Anisotropic two-photon Rabi model: bounds on ⟨σz⟩

A doublet (σz = ±1, σ₊ = σ₋† = |↑⟩⟨↓|) couples to an untruncated oscillator a. In units of a's quantum,
H = a†a + 0.1σz + 0.2(a²σ₊ + a†²σ₋) + 0.25(a†²σ₊ + a²σ₋).
Enclose ⟨σz⟩ in the lowest of the states that H connects to |0,↓⟩ (no quanta).

Bounds are rounded outwards (lower ones down, upper ones up), and pivots are rounded down. Widths come from the printed numbers.

a²σ₊ annihilates |0,↓⟩, and a†²σ₊ and a†²σ₋ alternately generate |0,↓⟩, |2,↑⟩, |4,↓⟩, |6,↑⟩, |8,↓⟩, …. In this chain d(n) = ⟨n|H|n⟩ and β(n) = ⟨n−1|H|n⟩², counting sites from 0.
|4j,↓⟩: d(2j) = 4j − 0.1, β(2j) = 0.04(4j)(4j−1).
|4j+2,↑⟩: d(2j+1) = (4j+2) + 0.1 = 4j + 2.1, β(2j+1) = 0.0625(4j+2)(4j+1).
Thus d = −0.1, 2.1, 3.9, 6.1, 7.9, 10.1, 11.9, 14.1, … and β = 0, 0.125, 0.48, 1.875, 2.24, 5.625, 5.28, 11.375, ….

The lowest state is a trial state for H + εσz, whose lowest level therefore obeys E(ε) ≤ E(0) + ε⟨σz⟩. So E(0) is needed from above, and E(±ε) from below. The state ψ = (100, −17, 3, −1) has Σψ² = 10299 and Σdψ² = −1000 + 606.9 + 35.1 + 6.1 = −351.9, and the links subtract 2(1700√0.125 + 51√0.48 + 3√1.875) ≥ 1280.9, so ⟨H⟩ ≤ (−351.9 − 1280.9)/10299 ≤ −0.1585. Its own value of σz, (−10000 + 289 − 9 + 1)/10299 ≈ −0.944, is no bound.

For ε = 0.05, d(2j) = 4j − 0.15 and d(2j+1) = 4j + 2.15. For any weight q > 0, a link can lower the energy by at most qψ(n)² + (β/q)ψ(n−1)², by a completed square. So H ≥ diag R, with R(n) = d(n) − q(n) − β(n+1)/q(n+1) and q(0) = 0. The weights q(2j) = 0.625(4j) and q(2j+1) = 0.625(4j+2) give
R(2j) = 4j − 0.15 − 0.625(4j) − 0.1(4j+1) = 1.1j − 0.25,
R(2j+1) = 4j + 2.15 − 0.625(4j+2) − 0.064(4j+3) = 1.244j + 0.708.
Beyond site 3, R(n) ≥ R(4) = 1.95 ≥ x = −0.2063, so there the pivots of H − x, eliminated inwards by p(n) = d(n) − x − β(n+1)/p(n+1), are at least q(n). From q(4) = 5, rounding down:
p(3): 6.3563 − 2.24/5 → 5.9083
p(2): 4.0563 − 1.875/5.9083 → 3.7389
p(1): 2.3563 − 0.48/3.7389 → 2.2279
p(0): 0.0563 − 0.125/2.2279 → 0.0001
All are positive, so E(0.05) ≥ −0.2063.

For ε = −0.05, d(2j) = 4j − 0.05 and d(2j+1) = 4j + 2.05. The same q gives R(2j) = 1.1j − 0.15 and R(2j+1) = 1.244j + 0.608. Beyond site 3, R(n) ≥ R(4) = 2.05 ≥ x = −0.1116, and from q(4) = 5:
p(3): 6.1616 − 2.24/5 → 5.7136
p(2): 4.0616 − 1.875/5.7136 → 3.7334
p(1): 2.1616 − 0.48/3.7334 → 2.033
p(0): 0.0616 − 0.125/2.033 → 0.0001
So E(−0.05) ≥ −0.1116.

Hence ⟨σz⟩ ≥ (−0.2063 + 0.1585)/0.05 = −0.956 and ⟨σz⟩ ≤ (−0.1585 + 0.1116)/0.05 = −0.938. With more digits in the energies:
last site kept | ε | lower | upper | width/range of σz
1 | ±0.1 | −1.00 | −0.88 | 0.060
1 | ±0.01 | −1.45 | −0.44 | 0.51
1 | ±0.001 | −6.0 | 4.1 | 5.1
3 | ±0.1 | −0.951 | −0.940 | 0.0055
3 | ±0.01 | −0.9490 | −0.9437 | 0.0027
3 | ±0.001 | −0.968 | −0.925 | 0.022
7 | ±0.1 | −0.9508 | −0.9411 | 0.0049
7 | ±0.01 | −0.94683 | −0.94587 | 4.8e-4
7 | ±0.001 | −0.946400 | −0.946303 | 4.9e-5

The curvature −E″(0) ≈ 0.095 adds about 0.095|ε| to the width at small ε, while errors in the energies are divided by |ε|. From the row with last site 7 and ε = ±0.001, −0.946400 ≤ ⟨σz⟩ ≤ −0.946303.